A particle in a polyiamond of 20 triangles

·· ·· ·· ▲A ▼B ▲C ▼D ·· ··
·· ·· ▲E ▼F ▲G ▼H ▲I ▼J ▲K
▼L ▲M ▼N ▲O ▼P ▲Q ▼R ·· ··
·· ·· ▲S ▼T ·· ·· ·· ·· ··

These equilateral triangles of side 1 are joined along their common edges. Bound the lowest eigenvalue λ₁ of the continuum −∇² with hard walls. How fast do the bounds converge?

Bounds are rounded outwards (lower ones down, upper ones up), and the tabulated levels μ are rounded down. Gaps and errors come from the printed numbers.

The area is 5√3, so Faber–Krahn gives λ₁ ≥ 2.097. Along the three lattice directions, chord lengths ℓ are at most (4, 4, 3) in G, H and P; (4, 3, 3) in F; (4, 4, 2) in O. Each chord costs at least π²/ℓ², |∇ψ|² is 2/3 of the three squared derivatives' sum, and no triangle, listed or not, has a smaller Σ1/ℓ² than the first, so λ₁ ≥ (2π²/3)(1/16 + 1/16 + 1/9) ≥ 1.553.

Crouzeix–Raviart functions are linear on each triangle and match only at edge midpoints. Their lowest level μ obeys μu = 16u − 4s, where s sums u over the other edges of an edge's two triangles. By Collatz–Wielandt, the largest s/u for any positive u on the 22 inner edges bounds μ from below:

edge | u | s | s/u ≤
AB | 21 | 39 + 31 = 70 | 3.334
AF | 39 | 21 + 42 + 69 = 132 | 3.385
BC | 31 | 21 + 26 + 57 = 104 | 3.355
CD | 26 | 31 + 57 = 88 | 3.385
CH | 57 | 31 + 26 + 77 + 59 = 193 | 3.386
EF | 42 | 39 + 34 + 69 = 142 | 3.381
EN | 34 | 42 + 26 + 46 = 114 | 3.353
FG | 69 | 39 + 42 + 77 + 75 = 233 | 3.377
GH | 77 | 57 + 69 + 75 + 59 = 260 | 3.377
GP | 75 | 69 + 77 + 60 + 47 = 253 | 3.374
HI | 59 | 57 + 77 + 31 + 34 = 199 | 3.373
IJ | 31 | 59 + 34 + 10 = 103 | 3.323
IR | 34 | 59 + 31 + 24 = 114 | 3.353
JK | 10 | 31 | 3.100
LM | 8 | 26 | 3.250
MN | 26 | 34 + 8 + 46 = 88 | 3.385
NO | 46 | 34 + 26 + 60 + 35 = 155 | 3.370
OP | 60 | 75 + 46 + 35 + 47 = 203 | 3.384
OT | 35 | 46 + 60 + 11 = 117 | 3.343
PQ | 47 | 75 + 60 + 24 = 159 | 3.383
QR | 24 | 34 + 47 = 81 | 3.375
ST | 11 | 35 | 3.182

So μ ≥ 16 − 4×193/57 = 140/57, from CH. Liu's bound 1/λ₁ ≤ 1/μ + (0.1893h)² allows for what such functions miss on triangles of side h. With h = 1 it gives λ₁ ≥ 2.257. From above, take a continuous piecewise linear ψ with these values on the lattice with h = 1/2, where dots lie on the wall:

                 ·   ·   ·   ·   ·
               ·   7   8   4   ·
             ·  11  15  12   ·   ·   ·
           ·  11  19  19  12   4   1   ·
 ·   ·   ·   8  16  19  16   8   ·   ·   ·
   ·   1   4   9  12  11   7   ·
     ·   ·   ·   5   ·   ·   ·
           ·   1   ·
         ·   ·   ·

With Σψ² = 3062 and Σψψ′ = 7467 over neighbouring pairs, λ₁ ≤ 32(9186 − 7467)/(9186 + 7467) ≤ 3.304. On finer meshes, the same two methods give:

h | edges | μ | lower | upper | gap/upper | time
1/2 | 104 | 2.80607 | 2.7372 | 3.2966 | 17% | 20 ms
1/4 | 448 | 2.92282 | 2.9038 | 3.0939 | 6.1% | 30 ms
1/8 | 1856 | 2.967218 | 2.96229 | 3.03031 | 2.2% | 60 ms
1/16 | 7552 | 2.98432 | 2.98307 | 3.00866 | 0.85% | 0.5 s (also bounding λ₂ to λ₅)

Given λ₂ ≥ 6.43 from the last mesh, Lehmann–Goerisch with 2185 quartic functions narrows this to 2.995698 ≤ λ₁ ≤ 2.995798.

Against λ₁ ≈ 2.99575, halving h divides the lower bound's error by 2.81, 2.75 and 2.64 in turn, and the upper bound's by 3.07, 2.84 and 2.68. The widest corners are 300°, where ψ grows as r^(3/5), so the factor should tend to 2^(6/5) = 2.30 rather than 4.